Is there a complete gap above band 4 of a body-centred orthorhombic lattice with space group Ibca?

An atom in the infinite continuum has H = −∇² + V with

V = 12 sin 2x cos y sin z − 6 sin x sin 2y cos z.

The coordinates are the phases bᵢ·r of the conventional cell's reciprocal basis, so ∇² = ∂x² + 1.5∂y² + 2∂z², with energies in units of ħ²b₁²/2m. Reciprocal vectors G = (h, j, l) have integer entries with h + j + l even, and |G|² = h² + 1.5j² + 2l². Bound Δ = min E₅(k) − max E₄(k), over the whole Brillouin zone of the primitive cell.

Bounds are rounded outwards (lower ones down, upper ones up), and squared distances are rounded up. Percentages and bounds on Δ come from the printed numbers, unless marked “before rounding” or “by slope”.

Term by term V ≥ −(12×1 + 6×1) = −18, and subdividing the cell proves V ≥ v = −12.1. Treated as separate oscillators (uncertified), the wells give Δ ≈ 3.5.

well at (in units of π) | per primitive cell | V | curvatures κ | quanta √(2κ) | lowest level
(3/4, 0, 1/2) | 4 | −12.0 | 6.00, 36.0, 48.0 | 3.46, 8.49, 9.80 | −1.1

Symmetry and time reversal leave 1/8 of the zone, a polyhedron with corners Γ = (0, 0, 0), (1, 0, 0), (1, 1/6, 0), (0, 5/6, 0), (1, 0, 1/4), (1/2, 1/2, 1/2), (0, 0, 3/4), (1, 1/6, 1/4), (0, 5/6, 1/4) and (0, 1/6, 3/4), where |k|² ≤ 7/6. Plane waves up to a cutoff give upper bounds. On the rest H(k) ≥ d(G) = (|G| − |k|max)² − 12.1. If every d exceeds 0.6, subtracting Σ V|G⟩⟨G|V/(d − 0.6) over them (Schur) gives a lower matrix, whose levels below 0.6 are lower bounds at every k. Where a coarse search puts the edges, the two matrices give:

G² up to | waves | least d | E₄ at Γ | E₅ at (1, 0, 0)
8 | 27 | (√9 − 1.08)² − 12.1 ≈ −8.4 | ≤ −0.33, no lower bound | ≤ 0.82, no lower bound
14.5 | 67 | (√15.5 − 1.08)² − 12.1 ≈ −3.9 | ≤ −1.46, no lower bound | ≤ 0.25, no lower bound
24 | 151 | (√25 − 1.08)² − 12.1 ≈ 3.3 | [−2.29, −2.05] | [−0.52, −0.31]
36 | 287 | (√38 − 1.08)² − 12.1 ≈ 13.8 | [−2.117, −2.095] | [−0.384, −0.354]
51.5 | 463 | (√54 − 1.08)² − 12.1 ≈ 27.2 | [−2.10416, −2.10347] | [−0.3689, −0.3670]

With 463 waves, the symmetry points and corners (not all listed) show that Δ ≤ −0.36 + 2.11 = 1.75:

k | levels for V = 0 | lower bands, roughly | E₄ | E₅
Γ | 0, 5/2 (×4) | −2.9, −2.4, −2.3 | [−2.11, −2.10] | [−0.08, −0.07]
(1/2, 1/2, 0) | 5/8 (×2), 21/8 (×6) | −2.7, −2.7, −2.2 | [−2.25, −2.24] | [0.01, 0.02]
(1/2, 0, 1/2) | 3/4 (×2), 9/4 (×4) | −2.6, −2.6, −2.4 | [−2.36, −2.35] | [0.21, 0.22]
(0, 1/2, 1/2) | 7/8 (×2), 15/8 (×4) | −2.5, −2.5, −2.4 | [−2.44, −2.43] | [0.35, 0.37]
(1, 0, 0) | 1 (×2), 3/2 (×2), 2 (×2) | −2.6, −2.5, −2.5 | [−2.27, −2.25] | [−0.37, −0.36]

In between, use that H(k) − |k|² is affine in k. Cut the domain into nine cells and freeze the four lowest states of each centre. Their top Ritz value is at least E₄ and convex in k, so the corners prove E₄ ≤ −1.33:

corners (worst 6 cells) | top Ritz value there
Γ, (1, 0, 0), (1, 0, 1/4), (1, 1/6, 1/4) | −1.33, −2.13, −2.25, −2.23
Γ, (1, 0, 0), (1, 1/6, 0), (1, 1/6, 1/4) | −1.34, −2.16, −2.15, −2.16
Γ, (1, 1/6, 0), (0, 5/6, 0), (0, 5/6, 1/4) | −1.66, −1.35, −1.94, −1.93
Γ, (1/2, 1/2, 1/2), (0, 5/6, 1/4), (0, 1/6, 3/4) | −1.39, −2.24, −2.00, −1.98
Γ, (1, 0, 1/4), (1/2, 1/2, 1/2), (1, 1/6, 1/4) | −1.46, −2.21, −2.02, −2.23
Γ, (1, 1/6, 0), (1/2, 1/2, 1/2), (1, 1/6, 1/4) | −1.47, −1.98, −1.97, −2.20

For E₅, cut the domain afresh, and in each cell add to the lower matrix a large multiple of the projector on the centre's four lowest states. That has rank four, so the least eigenvalue μ is still at most E₅. For any point c, μ − |k − c|² is concave in k, so its least value at the corners bounds the whole cell. With rounded entries this gives E₅ ≥ −0.86:

corners (worst 6 cells) | μ there | c | squared distance to c | least difference
Γ, (1, 1/6, 0), (0, 5/6, 0), (0, 5/6, 1/4) | −0.28, −0.39, −0.46, −0.38 | (0.45, 0.49, 0.05) | 0.57, 0.47, 0.39, 0.46 | −0.86
Γ, (1, 1/6, 0), (1/2, 1/2, 1/2), (0, 5/6, 1/4) | −0.28, −0.39, 0.27, −0.40 | (0.46, 0.47, 0.12) | 0.58, 0.46, 0.30, 0.45 | −0.86
Γ, (1/2, 1/2, 1/2), (0, 5/6, 1/4), (0, 1/6, 3/4) | −0.40, 0.36, −0.41, −0.34 | (0, 0.35, 0.31) | 0.38, 0.36, 0.36, 0.44 | −0.78
Γ, (1, 0, 1/4), (0, 0, 3/4), (0, 1/6, 3/4) | −0.29, −0.34, −0.33, −0.30 | (0.39, 0.02, 0.39) | 0.46, 0.42, 0.42, 0.45 | −0.76
Γ, (1, 0, 1/4), (1/2, 1/2, 1/2), (0, 1/6, 3/4) | −0.28, −0.35, 0.27, −0.31 | (0.4, 0.06, 0.39) | 0.47, 0.41, 0.33, 0.44 | −0.76
Γ, (1, 0, 1/4), (1/2, 1/2, 1/2), (1, 1/6, 1/4) | −0.19, −0.32, 0.11, −0.22 | (0.56, 0, 0.14) | 0.36, 0.22, 0.64, 0.26 | −0.55

Conversely, E₄ ≥ −2.10416 at Γ and E₅ ≤ −0.3670 at (1, 0, 0), so Δ ≤ 1.73716. The slack is the distance to that, as a share of its size. Now bisect the worst cell repeatedly, each half keeping its parent's bound if that is better. Here the corner values and distances aren't rounded. For comparison, the last column uses only that √(E + 12.1) has slope at most 1 in k, with at least as many cells.

cells | max E₄ ≤ | min E₅ ≥ | Δ ≥ | slack | time | Δ ≥, by slope
9 + 9 | −1.33 | −0.85 | 0.48 | 72% | 1.7 s | −8.89
40 + 40 | −1.73 | −0.50 | 1.23 | 29% | 12 s | −5.49
200 + 200 | −2.084 | −0.369 | 1.715 | 1.3% | 60 s | −1.92
800 + 200 | −2.1034 | −0.3690 | 1.7344 | 0.16% | 94 s | −0.26

So 1.7344 ≤ Δ ≤ 1.73716, and the gap is complete. Before rounding, the cutoff's uncertainty in the two levels behind the upper bound makes up 95% of this interval. The cells that could still hold the edges are too spread out to locate them. The oscillator estimate is about 2.0 times the gap.

The same proof at other depths gives:

V scaled by | max E₄ | min E₅ | Δ
0.25 | [2.40, 2.41] | [1.39, 1.41] | [−1.02, −0.99]
0.5 | [1.14, 1.15] | [1.04, 1.05] | [−0.11, −0.09]
0.75 | [−0.42, −0.40] | [0.45, 0.47] | [0.85, 0.89]
1 | [−2.10416, −2.1034] | [−0.3690, −0.3670] | [1.7344, 1.73716]

The gap opens between 0.5 and 0.75 times this depth.